Ground-state bootstrap of two coupled Kerr oscillators with three-photon driving

Bosonic modes a and b have, with no cut-off on the number of quanta,
  H = a†²a² − 2a†a − 0.25(a†³ + a³) + 2b†²b² − b†b − 0.5(b†³ + b³) − 0.25(a†b† + ab).
Bound its lowest eigenvalue E₀ on both sides.

Bounds, including derived ones, are rounded outwards (lower ones down, upper ones up). Widths, growth factors and percentages come from the printed numbers, and keep two significant digits.

H conserves a†a − b†b modulo 3. Means are taken in a ground state, averaged over all phase rotations that fix H and complex conjugation, so they are real. The equations of motion are
  [a, H] = 2a†a² − 0.75a†² − 2a − 0.25b†
  [b, H] = 4b†b² − 1.5b†² − 0.25a† − b
Stationarity, ⟨[O, H]⟩ = 0, gives
  O = ab: 2⟨a†a²b⟩ + 4⟨b†ab²⟩ − 0.75⟨b†a²⟩ − 1.5⟨b†²a⟩ − 0.25⟨a†a⟩ − 3⟨ab⟩ − 0.25⟨b†b⟩ − 0.25 = 0
  O = a³: 6⟨a†a⁴⟩ − 2.25⟨a†²a²⟩ − 0.75⟨b†a²⟩ − 4.5⟨a†a⟩ − 1.5 = 0
  O = b³: 12⟨b†b⁴⟩ − 4.5⟨b†²b²⟩ − 0.75⟨b†²a⟩ + 9⟨b³⟩ − 9⟨b†b⟩ − 3 = 0
No operator lowers the ground energy, so ⟨O†[H, O]⟩ ≥ 0:
  O = a: −2⟨a†²a²⟩ + 0.75⟨a³⟩ + 2⟨a†a⟩ + 0.25⟨ab⟩ ≥ 0
  O = a†: 2⟨a†²a²⟩ − 0.75⟨a³⟩ + 2⟨a†a⟩ − 0.25⟨ab⟩ − 2 ≥ 0
  O = b: −4⟨b†²b²⟩ + 1.5⟨b³⟩ + 0.25⟨ab⟩ + ⟨b†b⟩ ≥ 0
  O = b†: 4⟨b†²b²⟩ − 1.5⟨b³⟩ − 0.25⟨ab⟩ + 7⟨b†b⟩ − 1 ≥ 0
  O = a†a: 2.25⟨a³⟩ + 0.25⟨ab⟩ ≥ 0
  O = a†b: 2⟨a†²b†a²b⟩ − 4⟨a†b†²ab²⟩ − 0.75⟨b†a³b⟩ + 1.5⟨a†ab³⟩ + 0.25⟨a†a²b⟩ + 3⟨a†b†ab⟩ − 0.25⟨b†ab²⟩ − 4⟨b†²b²⟩ + 1.5⟨b³⟩ + 0.5⟨ab⟩ − ⟨b†b⟩ ≥ 0

For a short certificate, H equals −5.1 + Σ v†Gv, where the positive pivots of G's Gaussian elimination show that it is a sum of squares:
  v = (ab, b†b, a†a, 1), G = [0.0512, 0.178, 0, −0.2789; 0.178, 0.656, −0.03805, −0.937635; 0, −0.03805, 0.712, −1.46868; −0.2789, −0.937635, −1.46868, 4.692], pivots ≈ 0.051, 0.037, 0.67, 0.082
    v†Gv = 0.712a†²a² − 0.0249a†b†ab + 0.178(a†b†²b + b†ab²) + 0.656b†²b² − 2.22536a†a − 0.2789(a†b† + ab) − 1.21927b†b + 4.692
  v = (a², b, a†), G = [0.288, −0.00823, −0.25; −0.00823, 0.00537, 0.0056; −0.25, 0.0056, 0.219], pivots ≈ 0.29, 0.0051, 0.0015
    v†Gv = 0.288a†²a² − 0.25(a†³ + a³) − 0.00823(a†²b + b†a²) + 0.219a†a + 0.0056(a†b† + ab) + 0.00537b†b + 0.219
  v = (b², a†b, a, b†), G = [1.344, −0.178, −0.0659, −0.5; −0.178, 0.0249, 0.00823, 0.0659; −0.0659, 0.00823, 0.00636, 0.0233; −0.5, 0.0659, 0.0233, 0.189], pivots ≈ 1.3, 0.0013, 0.0029, 0.0023
    v†Gv = 0.0249a†b†ab − 0.178(a†b†²b + b†ab²) + 1.344b†²b² + 0.00823(a†²b + b†a²) − 0.5(b†³ + b³) + 0.00636a†a + 0.0233(a†b† + ab) + 0.2139b†b + 0.189
So E₀ ≥ −5.1. With squares only, the optimum has ⟨(b†b − 1)(b†b − 2)⟩ = −0.12, which no whole number of quanta allows. Imposing the sign of such products, near the mean numbers that diagonalization gives for the Kerr modes and their total, closes 2.1% of its distance from the best upper bound found below.

By themselves, squares O†O with O above degree 2 add nothing, since their leading terms can't cancel. They count in the rows that impose both ⟨O†O⟩ ≥ 0 and ⟨O†[H, O]⟩ ≥ 0, which do not use the products. The table has the least and greatest ⟨H⟩ that the constraints allow, for all O up to a degree, from exactly checked semidefinite duals. The width between them is relative to 1.30, the best upper bound's gain over the best coherent state, whose energy is about −2.493.

constraints | free moments | lower | upper | width | seconds
squares only | 13 | −4.878 | none | — | 0.02
squares and such products | 13 | −4.855 | none | — | 0.06
both, degree 2 | 22 | −4.878 | −0.76 | 3.2 | 0.06
both, degree 3 | 53 | −4.04 | −1.48 | 2.0 | 0.3
both, degree 4 | 97 | −3.79235 | −2.59 | 0.92 | 2
both, degree 5 | 147 | −3.79147804 | −3.744 | 0.037 | 16

A trial state with 30 oscillator states a mode gives E₀ ≤ −3.79147799. With constraints left out at degree 4, each bound's distance from the opposite end of the best interval, [−3.79147804, −3.79147799], grows by the factor in brackets:

restriction | lower | upper
O above degree 2 only annihilates | −4.43 (×730) | −1.38 (×2.0)
O above degree 2 has at most one creation operator | −4.26 (×540) | −2.06 (×1.4)
no O above degree 2 mixes modes | −3.834 (×49) | −2.12 (×1.4)
⟨O†[H, O]⟩ ≥ 0 only to degree 3, stationarity kept | −3.7928 (×1.5) | −2.34 (×1.2)
⟨O†O⟩ only to degree 3 | −4.02 (×260) | −2.21 (×1.3)

With ⟨H⟩ at most the trial state's energy, the constraints bound other means, beside uncertified values.

mean of | certified at degree 4 | an optimum with squares only
a†a | [2.016, 2.036] | 2.10
b†b | [0.9937, 0.9987] | 1.28
a†²a² | [2.400, 2.443] | 2.38
a†b† + ab | [1.341, 1.361] | 1.38
a†b†ab | [2.085, 2.101] | 2.76

The best coherent state, rounded to a = 1.2 and b = 0.8, gives E₀ ≤ −2.483. On the Fock states |1, 0⟩, |2, 1⟩, |2, 4⟩, |3, 2⟩, |5, 1⟩,
  H = [−2, −0.25√2, 0, 0, 0; −0.25√2, −3, −√6, −0.25√6, −0.5√15; 0, −√6, 18, 0, 0; 0, −0.25√6, 0, 2, 0; 0, −0.5√15, 0, 0, 9],
and the vector (0.21, 1, 0.11, 0.11, 0.15) gives E₀ ≤ −3.709. The ratio ⟨a†²a²⟩/⟨a†a⟩² is in [0.578, 0.602], so the number distribution is narrower than Poisson's. The covariance of a†a and b†b is positive, in [0.051, 0.098].